Handy–Bessis bounds for a linear rotor in the potential 8 cos θ − 2 cos²θ, with M = 0

A linear rigid rotor at an angle θ to a field has H = J² + V, with V = 8 cos θ − 2 cos²θ, in units of its rotational constant. Its angular momentum about the field is M = 0, and J is not truncated. Bound the lowest level of this sector, E₀.

Bounds, including derived ones, are rounded outwards (lower ones down, upper ones up). Widths come from the printed numbers.

Let z = cos θ, with a prime for d/dz. The lowest state has no node, so μₜ = ∫zᵗψ dz are the moments of a positive measure. For a test function h, (H − E)h = R with
  R = (z² − 1)h″ + 2zh′ + (−2z² + 8z − E)h.
At E = E₀, ∫Rψ dz = 0. Taking h = zᵗ gives
  −2μₜ₊₂ + 8μₜ₊₁ + [t(t + 1) − E]μₜ − t(t − 1)μₜ₋₂ = 0
With μ₀ = 1, in terms of E and μ₁,
  μ₂ = −0.5E + 4μ₁
  μ₃ = −2E + 17μ₁ − 0.5Eμ₁
  μ₄ = −1 − 9.5E + 0.25E² + 80μ₁ − 4Eμ₁
  μ₅ = −4 − 50E + 2E² + 419μ₁ − 27.5Eμ₁ + 0.25E²μ₁
  μ₆ = −26 − 291.5E + 15.25E² − 0.125E³ + 2452μ₁ − 190Eμ₁ + 3E²μ₁

Their Hankel matrix must be positive, also when weighted by 1 − z². For instance,
  μ₂ − μ₁² = −0.5E + 4μ₁ − μ₁² ≥ 0
  μ₂μ₄ − μ₃² = 0.5E + 0.75E² − 0.125E³ − 4μ₁ − 10Eμ₁ + E²μ₁ + 31μ₁² + Eμ₁² − 0.25E²μ₁² ≥ 0
Where that fails, some h has R > 0, which the integral above forbids at E₀. At E = −7.3,
  h = z² + 0.4
  h′ = 2z
  h″ = 2
  R = −2z⁴ + 8z³ + 12.5z² + 3.2z + 0.92
R is positive for −1 < z < 1. As h > 0 too, the local energy E + R/h exceeds E, and E₀ > −7.3 (Barta).
At E = −5.9,
  h = z⁴ − z³ + 1.5z² − 1.4z + 0.65
  h′ = 4z³ − 3z² + 3z − 1.4
  h″ = 12z² − 6z + 3
  R = −2z⁶ + 10z⁵ + 14.9z⁴ − 3.1z³ − 6.65z² + 0.14z + 0.835
R is positive for −1 < z < 1, with minimum 0.044 at z ≈ 0.465. Also h > 0, so E₀ > −5.9.
At E = −3,
  h = −z² + 1.4z
  h′ = −2z + 1.4
  h″ = −2
  R = 2z⁴ − 10.8z³ + 2.2z² + 7z + 2
R is positive for −1 < z < 1, with minimum 0.29 at z ≈ −0.386. Here h changes sign at z = 0. Kept only where h < 0, so that hR < 0, the test function is a trial state of energy below E, so E₀ < −3.
At E = −5.65,
  h = −z⁴ + 2z³ − 2z² + 2z − 0.67
  h′ = −4z³ + 6z² − 4z + 2
  h″ = −12z² + 12z − 4
  R = 2z⁶ − 12z⁵ − 5.65z⁴ + 15.3z³ + 6.04z² − 2.06z + 0.2145
R is positive for −1 < z < 1, with minimum 0.031 at z ≈ −0.816. Here h changes sign at z ≈ 0.483, so E₀ < −5.65.
The table has the best bounds found as more moments are used, each with an exactly checked h. Diagonalization guides the search for E. The interval's width is relative to the first excitation energy in this sector, E₁ − E₀ ≈ 7.48.

moments up to | matrix size | E₀ | width | seconds
z² | 2 | [−10.1, 6.1] | 2.2 | 0.02
z⁴ | 3 | [−6.9, −3.6] | 0.44 | 0.03
z⁶ | 4 | [−5.88, −5.69] | 0.025 | 0.03
z⁸ | 5 | [−5.7906, −5.7858] | 6.4×10⁻⁴ | 0.04
z¹⁰ | 6 | [−5.788307, −5.788242] | 8.7×10⁻⁶ | 0.05
z¹² | 7 | [−5.78827519, −5.78827466] | 7.1×10⁻⁸ | 0.05

With moments up to z⁶: without the matrix weighted by 1 − z², only E₀ ≤ 6.4 is found.

Perturbation theory about the free rotor multiplies its lowest state by 1 + h₁ + h₂ + …, with
  h₁ = (−12z + z²)/3
  h₂ = (−360z + 1448z² − 240z³ + 9z⁴)/270
Its partial sums, of the terms as rounded, compare with the best bounds on E₀ as follows.

order | energy term | sum | (sum − nearer bound)/(E₁ − E₀)
0 and 1 | −2/3 ≈ −0.67 | −0.67 | 0.68
2 | −1448/135 ≈ −10.73 | −11.40 | −0.75
3 | −40352/8505 ≈ −4.74 | −16.14 | −1.4
4 | ≈ 40.45 | 24.31 | 4.0
5 | ≈ 55.40 | 79.71 | 11

Let E* be the lowest level for M = 1. With test functions (1 − z²)^(1/2) h,
  R = (z² − 1)h″ + 4zh′ + (−2z² + 8z + 2 − E)h
  −2μₜ₊₂ + 8μₜ₊₁ + [(t + 1)(t + 2) − E]μₜ − t(t − 1)μₜ₋₂ = 0
  μ₂ = 1 − 0.5E + 4μ₁
  μ₃ = 4 − 2E + 19μ₁ − 0.5Eμ₁
  μ₄ = 21 − 11.5E + 0.25E² + 100μ₁ − 4Eμ₁
At E = −1.3,
  h = z⁴ − z³ + 2.5z² − 2.6z + 1.58
  h′ = 4z³ − 3z² + 5z − 2.6
  h″ = 12z² − 6z + 5
  R = −2z⁶ + 10z⁵ + 18.3z⁴ + 3.9z³ − 2.71z² − 0.34z + 0.214
R is positive for −1 < z < 1, with minimum 0.012 at z ≈ −0.459. Also h > 0, so E* > −1.3.
At E = −1.1,
  h = −z⁴ + 3z³ − 5z² + 5.9z − 3.14
  h′ = −4z³ + 9z² − 10z + 5.9
  h″ = −12z² + 18z − 10
  R = 2z⁶ − 14z⁵ + 2.9z⁴ + 11.5z³ − 0.02z² − 1.23z + 0.266
R is positive for −1 < z < 1, with minimum 0.047 at z ≈ −0.561. Here h < 0, so the local energy E + R/h is below E, and E* < −1.1.
Moments up to z¹² put E* in [−1.19638830, −1.19638809], and E* − E₀ in [4.59188636, 4.59188710].